Bose–Hubbard model on the triangular bilayer at fixed chemical potential: moment bootstrap

Each site of the infinite triangular bilayer (one layer directly above the other) holds any number of bosons, n = b†b. A site has 6 in-plane bonds and 1 interlayer bond.
H = −Σ_in-plane (b_i†b_j + h.c.) − ½ Σ_interlayer (b_i†b_j + h.c.) + 3 Σ n_i(n_i − 1).
Bound e, the lowest energy per site over all particle numbers.

Bounds and proved ranges are rounded outwards (lower ends down, upper ends up). Gaps come from the rounded bounds.

For a first lower bound, dropping (b_i − b_j)†(b_i − b_j) ≥ 0 from every bond leaves 3n(n − 1) − (13/2)n on each site. For n = 0, 1, 2, … this convex function starts 0, −13/2, −7, −3/2, 10, so e ≥ −7.

Trial states give the upper bounds −4.500 from a mean-field product with ⟨n⟩ = 1.32 and |⟨b⟩| = 1.10; −4.526 from a product of clusters of 4 sites.

The bootstrap works with the moments of a large periodic lattice's ground state, which stays a ground state when averaged over the space group, complex conjugation and the global phase. Let 1 be a neighbour of site 0 across an in-plane bond and 2 be a neighbour across an interlayer bond, and average over the choices. Then
e = 3⟨b†²b²⟩ − 6⟨b₀†b₁⟩ − ½⟨b₀†b₂⟩.
Minimizing this under constraints that the ground state obeys gives a lower bound. For any operators O, the matrix ⟨O†O′⟩ is positive (positivity), and ⟨[H, O]⟩ = 0 (stationarity). As no O can lower the energy, the matrix G(O, O′) = ½⟨O†[H, O′] + O′†[H, O]⟩ is positive too (stability). For example,
G(b, b) = −6⟨b†²b²⟩ + 6⟨b₀†b₁⟩ + ½⟨b₀†b₂⟩
G(b†, b†) = 12⟨n⟩ + 6⟨b†²b²⟩ − 6⟨b₀†b₁⟩ − ½⟨b₀†b₂⟩
G(n, n) = 6⟨b₀†b₁⟩ + ½⟨b₀†b₂⟩
G(b², b²) = −6⟨b†²b²⟩ − 12⟨b†³b³⟩ + 12⟨b₀†²b₀b₁⟩ + ⟨b₀†²b₀b₂⟩
G(b†b², b†b²) = −6⟨b†²b²⟩ − 18⟨b†³b³⟩ − 6⟨b†⁴b⁴⟩ + 12⟨b₀†²b₀b₁⟩ + ⟨b₀†²b₀b₂⟩ + 6⟨b₀†³b₀²b₁⟩ + ½⟨b₀†³b₀²b₂⟩
G(b†², b†²) = 12 + 96⟨n⟩ + 78⟨b†²b²⟩ + 12⟨b†³b³⟩ − 24⟨b₀†b₁⟩ − 2⟨b₀†b₂⟩ − 12⟨b₀†²b₀b₁⟩ − ⟨b₀†²b₀b₂⟩
G(b, b†b²) = −6⟨b†²b²⟩ − 6⟨b†³b³⟩ + 6⟨b₀†²b₀b₁⟩ + ½⟨b₀†²b₀b₂⟩

The first rung is positivity for the operators 1, b₀², b₀³, and b, b† and n on site 0 and its 7 neighbours. Later rungs add stationarity and stability, which grow with the moments in use, and these groups of operators with their adjoints (not counting any that the first rung has):
hops (14 operators): b_i†b_j, n_j on bonds at site 0
far (36 operators): b within two steps
cubics (72 operators): b_i, n_i b_i, n_i b_j, b_i†b_j² on the hops' bonds
pairs (29 operators): b_i², b_i b_j there
quartics (43 operators): b_i†²b_i², b_i†²b_i b_j, n_i n_j there
integers: ⟨O†(n₀ − m)(n₀ − m − 1)O′⟩ is positive, for m = 0…3 and O of degree 2 or less
Each dual certificate is checked in interval arithmetic. Its residual is controlled by a priori bounds ⟨b†ᵏbᵏ⟩ ≤ 2.1, 2.3, 3.4, 5.7, … for k = 1, 2, …, which follow from G(bᵏ, bᵏ) ≥ 0.

Each row keeps the earlier constraints. Where there was a choice, the first column shows the gap that each candidate would leave, and the best was taken. Gaps to −4.526 are relative to the size of the best trial state's hopping energy, which is 7.91.
gap if added | added | moments | largest matrix | e ≥ | gap | seconds (other candidates excluded)
– | first rung | 13 | 9 | −7.521 | 38% | 0.03
– | stationarity and stability | 22 | 9 | −7.521 | 38% | 0.03
hops 6.5%, far 38%, cubics 8.2%, pairs 38%, quartics 29%, integers 31%* | hops | 125 | 23 | −5.044 | 6.5% | 0.1
far 6.5%, cubics 3.9%, pairs 4.8%, quartics 3.5%, integers 6.5% | quartics | 314 | 66 | −4.804 | 3.5% | 0.4
far 3.5%, cubics 3.1%, pairs 3.5%, integers 3.4% | cubics | 842 | 66 | −4.774 | 3.1% | 3
far 2.3%, pairs 3.1%, integers 3.1% | far | 1121 | 66 | −4.706 | 2.3% | 7
pairs 2.3%, integers 2.3% | pairs | 1121 | 66 | −4.706 | 2.3% | 6
– | integers | 1121 | 66 | −4.705 | 2.3% | 8
The last rung has 97 stationarity equations. Its gap is 4.9% without stability, 3.9%* without quartics, 3.4% without hops, 3.4% without cubics, 3.1% without far and still 2.3% without any one of stationarity, pairs or integers. An asterisk means that the solver stalled short of the optimum, and the entry is the best that was certified with those constraints or some of them.

Some optimal moments of the first and last rungs follow. They are uncertified, and quantities at an optimum use their unrounded values. Extremizing a moment on the last rung, with the energy held below the best trial state's, proves a range for it. A dash marks a first-rung moment that isn't in e, or a range that wasn't calculated.
moment | first rung | last rung | proved range
⟨n⟩ | 1.58 | 1.33 | 1.25 to 1.40
⟨b†²b²⟩ | 0.92 | 1.11 | 0.97 to 1.23
⟨b₀†b₁⟩ | 1.58 | 1.24 | 1.15 to 1.29
⟨b₀†b₂⟩ | 1.583 | 1.221 | –
⟨n₀n₁⟩ | – | 1.695 | –
⟨b†³b³⟩ | – | 0.571 | –
At the last optimum, G(b, b†b²)² ≤ G(b, b) G(b†b², b†b²) reads 1.65² ≤ 1.37 × 4.32. The density is strictly between 1 and 2, which excludes a Mott insulator of integer filling. In all, −4.705 ≤ e ≤ −4.526. Fitted to the last rung's moments, the operator A ≈ b₀ + 0.4n₀b₀ − 0.21 Σ_in-plane b_j − 0.04 Σ_interlayer b_j + 0.013n₀ Σ_in-plane b_j + 0.0057n₀ Σ_interlayer b_j − 0.036 Σ_in-plane n_j b_j + 0.021 Σ_interlayer n_j b_j has ⟨A†A⟩ = 0.00089 before rounding, against 1.3 for its first term alone, so its square is a nearly tight constraint.

With stationarity, stability, hops, quartics and cubics added, at other chemical potentials:
coefficient of Σ n | e ≥ | trial state's e | ⟨n⟩
3 | −1.56 | −1.39 | 0.62 to 0.87
3/2 | −2.97 | −2.74 | 0.91 to 1.15
−3/2 | −6.99 | −6.70 | 1.46 to 1.68
−3 | −9.60 | −9.29 | 1.73 to 1.95